Contact forces on a line: energy bounds for AAABC with masses 3 : 6 : 1

Particles on a continuous line, at zero total momentum, have H = Σpᵢ²/2mᵢ − Σgᵢⱼ δ(xᵢ − xⱼ), with ħ = 1, masses m_A = 3, m_B = 6 and m_C = 1, and couplings g_AA = 1, g_AB = 2, g_AC = 1 and g_BC = −1. Like particles are bosons. Bound the bottom E of the spectrum of AAABC, and test its stability.

Bounds given as decimals are rounded outwards (lower ones down, upper ones up), and decimal values of ε down. Percentages come from the printed numbers.

Pairs. If the kinetic energy is shared out as Σaᵢⱼpᵢⱼ², with pᵢⱼ conjugate to xᵢ − xⱼ, each attractive pair contributes at least −g²/4a. With μ the reduced mass, the naive a = 1/(8μ) drops the pairs' overall motion, and Hall and Post's a = (mᵢ + mⱼ)/(2μΣm) does not. Their optimized version also mixes spectators' momenta into each pᵢⱼ (particles are numbered alphabetically). Percentages are gaps to the best upper bound, relative to its size.
The attractive pairs AA, AB and AC get a = (1/12, 1/16, 1/6) and E ≥ 3 × (−3) + 3 × (−16) + 3 × (−3/2) = −123/2 (169%), or a = (1/8, 9/64, 1/6) and E ≥ 3 × (−2) + 3 × (−64/9) + 3 × (−3/2) = −191/6 (39%). With p₁₂ = (p₁ − p₂)/2, p₁₄ = (p₁ − p₄)/2 − (9/41)(p₂ + p₃) − (11/82)p₅ and p₁₅ = (p₁ − p₅)/2 + (197/512)(p₂ + p₃) + (51/128)p₄, the shares can be a = (0.10076, 0.17051, 0.21200), rounded down, and E ≥ −28.58 (25%).

Orderings. Cut space into the orderings of the particles, and split each contact's g into shares y and y′ for the two orderings that meet there. In one ordering, give the particles numbers u that step up by y from left to right. Completing the squares |∂ᵢΨ + 2mᵢuᵢΨ|², with Σmu shifted to 0, absorbs those shares and leaves the energy ε = −2[Σmu² − (Σmu)²/Σm], so E ≥ min ε. One choice is y = g/2. Another is Barta's, 2mᵢuᵢ = −∂ᵢ ln ψ for ψ = exp(−Σκᵢⱼ|xᵢ − xⱼ|) with κ = μg, and then ε is ψ's local energy. Mirror images are counted together.
Here κ = 3/2 (AA), 4 (AB), 3/4 (AC) and −6/7 (BC).
ordering | ε for y = g/2 | 2mu from ψ | its ε
AAABC | −39/2 | −31/4, −19/4, −7/4, 90/7, 39/28 | −29.03
AAACB | −6 | −31/4, −19/4, −7/4, 87/28, 78/7 | −29.46
AABAC | −231/8 | −31/4, −19/4, 34/7, 25/4, 39/28 | −23.22
AABCA | −12 | −31/4, −19/4, 34/7, −3/28, 31/4 | −25.76
AACAB | −63/2 | −31/4, −19/4, 45/28, −1/4, 78/7 | −25.42
AACBA | −15/2 | −31/4, −19/4, 45/28, 22/7, 31/4 | −1243/48
ABAAC | −903/32 | −31/4, −22/7, 13/4, 25/4, 39/28 | −20.08
ABACA | −1071/32 | −31/4, −22/7, 13/4, −3/28, 31/4 | −22.62
ACAAB | −231/8 | −31/4, 3/28, −13/4, −1/4, 78/7 | −22.14
BAAAC | −24 | −78/7, 1/4, 13/4, 25/4, 39/28 | −19.60
Halving is limited by ABACA, where u = (0, 1, 2, 5/2, 3) and E ≥ −2[205/4 − (47/2)²/16] = −1071/32 (46%). Barta's choice is limited by AAACB, and gives E ≥ −29.46 (29%).

Best shares. Maximizing min ε, with y + y′ ≥ g at each contact, is a convex problem, whose solution is rounded here. The last column compares its multipliers with the orderings' probabilities in the best one-term trial state, each rounded so that they add up to 1.
ordering | y | ε | probability
AAABC | 0.5, 0.5, 1.128, −0.287 | −22.98 | 0.160 / 0.142
AAACB | 0.5, 0.5, 1.669, −0.713 | −22.99 | 0.022 / 0.020
AABAC | 0.5, 1.025, 0.872, −0.301 | −22.99 | 0.232 / 0.228
AABCA | 0.5, 1.119, −0.474, 1.301 | −22.98 | 0.054 / 0.050
AACAB | 0.5, 1.33, −0.669, 0.98 | −22.99 | 0.026 / 0.024
AACBA | 0.5, 1.467, −0.526, 1.02 | −22.99 | 0.038 / 0.037
ABAAC | 0.924, 0.975, 0.5, −0.165 | −22.98 | 0.228 / 0.249
ABACA | 0.992, 0.881, −0.467, 1.165 | −22.97 | 0.056 / 0.055
ACAAB | 1.074, −0.33, 0.5, 1.008 | −22.99 | 0.038 / 0.035
BAAAC | 1.076, 0.5, 0.5, −0.074 | −22.98 | 0.146 / 0.160
So E ≥ −22.99, and with six decimals in y, E ≥ −22.979 (0.41%, 0.09 s).

Upper bounds. The state exp(−Σ c × gap between neighbours) is continuous if each rate c depends only on the two groups that the gap separates, and an ordering then has weight Π1/c, as does its mirror image.
Barta's ψ has c = 31/4 (A|AABC), 78/7 (B|AAAC), 39/28 (C|AAAB), 25/2 (AA|ABC), 305/28 (AB|AAC), 107/14 (AC|AAB) and 57/4 (BC|AAA), and the weighted mean of its unrounded ε gives E ≤ −22.69. Rates (7.7, 12, 1.7, 12, 11, 8.1, 13) give −22.774, and a sum of six such terms gives −22.885 (3.9 s).

Result. The same method bounds the fragments, whose energies are the break-up thresholds. For the whole cluster, −22.979 ≤ E ≤ −22.885. The thresholds obey E(AAAB) ≥ −21.345, E(AABC) ≥ −11.411, E(AAB) + E(AC) ≥ −11.241 and E(AAC) + E(AB) ≥ −5.973, and the rest are no lower than the last, so AAABC is stable by at least 1.5.